Traces of powers of H for six Pauli strings on two qubits

Each site has a spin ½ with Pauli matrices X, Y, Z, and a string is a product of these. From symmetries and four moments of the spectrum, bound the lowest eigenvalue E₀ of
  (a) H = −4Z₁ + Z₂ + 3Z₁X₂ − 3Z₁Z₂ + 4Y₁Z₂ − 4Z₁Y₂
  (b) H = −2Z₁ + 2Z₂ + 3Z₁X₂ + 3Z₁Z₂ + 2Y₁Z₂ + Z₁Y₂
  (c) H = 2Z₁ + Z₂ − 2Z₁X₂ − 3Z₁Z₂ + 3Y₁Z₂ − 2Z₁Y₂

Bounds are rounded outwards (lower ones down, upper ones up). Percentages come from the rounded numbers as printed.

(a) Let τ be the trace divided by 4, which picks out the constant term. Then τ(H) = 0 and τ(H²) = 16 + 1 + 9 + 9 + 16 + 16 = 67. The commuting pairs give
  2(−4Z₁)(Z₂) = −8Z₁Z₂
  2(−4Z₁)(3Z₁X₂) = −24X₂
  2(−4Z₁)(−3Z₁Z₂) = 24Z₂
  2(−4Z₁)(−4Z₁Y₂) = 32Y₂
  2(Z₂)(−3Z₁Z₂) = −6Z₁
  2(Z₂)(4Y₁Z₂) = 8Y₁
  2(3Z₁X₂)(4Y₁Z₂) = −24X₁Y₂
  2(4Y₁Z₂)(−4Z₁Y₂) = −32X₁X₂
so H² = 67 − 8Z₁Z₂ − 24X₂ + 24Z₂ + 32Y₂ − 6Z₁ + 8Y₁ − 24X₁Y₂ − 32X₁X₂. Pairing equal strings, τ(H³) = −4·(−6) + 24 − 3·(−8) = 72 and τ(H⁴) = 67² + 8² + 24² + 24² + 32² + 6² + 8² + 24² + 32² = 8429.

By Samuelson's inequality, a value taken by a fraction w of a list is within √(variance·(1/w − 1)) of its mean. With w = 1/4, E₀ ≥ −√(67·3) = −√201 ≥ −14.1775.

The same inequality holds for the spectrum of (H − 11/2)². For (H − a)², the mean is τ(H²) + a² and the variance is τ(H⁴) − τ(H²)² − 4aτ(H³) + 4a²τ(H²). Here the mean is 67 + 121/4 = 389/4 and the variance is 8429 − 4489 − 1584 + 8107 = 10463. So (E₀ − 11/2)² ≤ 389/4 + √(10463·3) = 389/4 + √31389, and E₀ ≥ −11.0657.

The best mixed state proportional to (H − b)² has as its energy the lower root of τ(H²)x² − τ(H³)x − τ(H²)². From 67x² − 72x − 4489 = 0, E₀ ≤ −7.6656. To do better, take the state (unnormalized, with Z = 1 on ↑):
  7|↑↑⟩ + (−3 + 4i)|↑↓⟩ − 2i|↓↑⟩ + (−2 − 2i)|↓↓⟩ on sites 1 and 2, with ⟨Z₁⟩ = 31/43, ⟨Z₂⟩ = 10/43, ⟨Y₁Z₂⟩ = −28/43, ⟨Z₁X₂⟩ = −25/43, ⟨Z₁Y₂⟩ = 32/43, ⟨Z₁Z₂⟩ = 14/43
This gives ⟨H⟩ = −4·(31/43) + 10/43 + 3·(−25/43) − 3·(14/43) + 4·(−28/43) − 4·(32/43) = −471/43 ≤ −10.9534.

Hence −11.0657 ≤ E₀ ≤ −10.9534, a gap of 1.0% of the trial energy's depth below the spectrum's mean (at 0). Numerically (uncertified) E₀ ≈ −10.9870, so the lower bound has 70% of the slack.

(b) Here τ(H²) = 4 + 4 + 9 + 9 + 4 + 1 = 31. The commuting pairs give
  2(−2Z₁)(2Z₂) = −8Z₁Z₂
  2(−2Z₁)(3Z₁X₂) = −12X₂
  2(−2Z₁)(3Z₁Z₂) = −12Z₂
  2(−2Z₁)(Z₁Y₂) = −4Y₂
  2(2Z₂)(3Z₁Z₂) = 12Z₁
  2(2Z₂)(2Y₁Z₂) = 8Y₁
  2(3Z₁X₂)(2Y₁Z₂) = −12X₁Y₂
  2(2Y₁Z₂)(Z₁Y₂) = 4X₁X₂
so H² = 31 − 8Z₁Z₂ − 12X₂ − 12Z₂ − 4Y₂ + 12Z₁ + 8Y₁ − 12X₁Y₂ + 4X₁X₂. Pairing equal strings, τ(H³) = −2·12 + 2·(−12) + 3·(−8) = −72 and τ(H⁴) = 31² + 8² + 12² + 12² + 4² + 12² + 8² + 12² + 4² = 1697.

With w = 1/4, E₀ ≥ −√(31·3) = −√93 ≥ −9.6437.

The same inequality holds for the spectrum of (H − 5/2)². Here the mean is 31 + 25/4 = 149/4 and the variance is 1697 − 961 + 720 + 775 = 2231. So (E₀ − 5/2)² ≤ 149/4 + √(2231·3) = 149/4 + √6693, and E₀ ≥ −8.4115.

From 31x² + 72x − 961 = 0, E₀ ≤ −6.8488. To do better, start from the state with Z₁ = 1, Z₂ = −1. With c = cos θ and s = sin θ, U = exp(iθG/2) has U†PU = cP + i·sPG if P anticommutes with G. Apply U in turn for
  G = Z₁Y₂, c₁ = 15/17, s₁ = −8/17
  G = X₁Z₂, c₂ = 12/13, s₂ = −5/13
  G = Z₁X₂, c₃ = 40/41, s₃ = 9/41
Only products of the fixed strings have nonzero means in the starting state, so ⟨Z₁⟩ = c₂ = 12/13, ⟨Z₂⟩ = −c₁c₃ = −600/697, ⟨Z₁X₂⟩ = s₁ = −8/17, ⟨Z₁Z₂⟩ = −c₁c₂c₃ = −7200/9061, ⟨Y₁Z₂⟩ = s₂ = −5/13, ⟨Z₁Y₂⟩ = −c₁s₃ = −135/697. This gives ⟨H⟩ = −2·(12/13) + 2·(−600/697) + 3·(−8/17) + 3·(−7200/9061) + 2·(−5/13) − 135/697 ≤ −8.3263.

Hence −8.4115 ≤ E₀ ≤ −8.3263, a gap of 1.0% of the trial energy's depth below the spectrum's mean (at 0). Numerically E₀ ≈ −8.3816, so the upper bound has 65% of the slack.

(c) Here τ(H²) = 4 + 1 + 4 + 9 + 9 + 4 = 31. The commuting pairs give
  2(2Z₁)(Z₂) = 4Z₁Z₂
  2(2Z₁)(−2Z₁X₂) = −8X₂
  2(2Z₁)(−3Z₁Z₂) = −12Z₂
  2(2Z₁)(−2Z₁Y₂) = −8Y₂
  2(Z₂)(−3Z₁Z₂) = −6Z₁
  2(Z₂)(3Y₁Z₂) = 6Y₁
  2(−2Z₁X₂)(3Y₁Z₂) = 12X₁Y₂
  2(3Y₁Z₂)(−2Z₁Y₂) = −12X₁X₂
so H² = 31 + 4Z₁Z₂ − 8X₂ − 12Z₂ − 8Y₂ − 6Z₁ + 6Y₁ + 12X₁Y₂ − 12X₁X₂. Pairing equal strings, τ(H³) = 2·(−6) − 12 − 3·4 = −36 and τ(H⁴) = 31² + 4² + 8² + 12² + 8² + 6² + 6² + 12² + 12² = 1609.

With w = 1/4, E₀ ≥ −√(31·3) = −√93 ≥ −9.6437.

The same inequality holds for the spectrum of (H − 5/2)². Here the mean is 31 + 25/4 = 149/4 and the variance is 1609 − 961 + 360 + 775 = 1783. So (E₀ − 5/2)² ≤ 149/4 + √(1783·3) = 149/4 + √5349, and E₀ ≥ −8.0066.

From 31x² + 36x − 961 = 0, E₀ ≤ −6.1786. To do better, take the state:
  (1 + i)|↑↑⟩ + 2i|↑↓⟩ + (2 − 2i)|↓↑⟩ − 7|↓↓⟩ on sites 1 and 2, with ⟨Z₁⟩ = −17/21, ⟨Z₂⟩ = −43/63, ⟨Y₁Z₂⟩ = −4/7, ⟨Z₁X₂⟩ = ⟨Z₁Y₂⟩ = 32/63, ⟨Z₁Z₂⟩ = 13/21
This gives ⟨H⟩ = 2·(−17/21) − 43/63 − 2·(32/63) − 3·(13/21) + 3·(−4/7) − 2·(32/63) = −166/21 ≤ −7.9047.

Hence −8.0066 ≤ E₀ ≤ −7.9047, a gap of 1.3% of the trial energy's depth below the spectrum's mean (at 0). Numerically E₀ ≈ −7.9424, so the lower bound has 63% of the slack.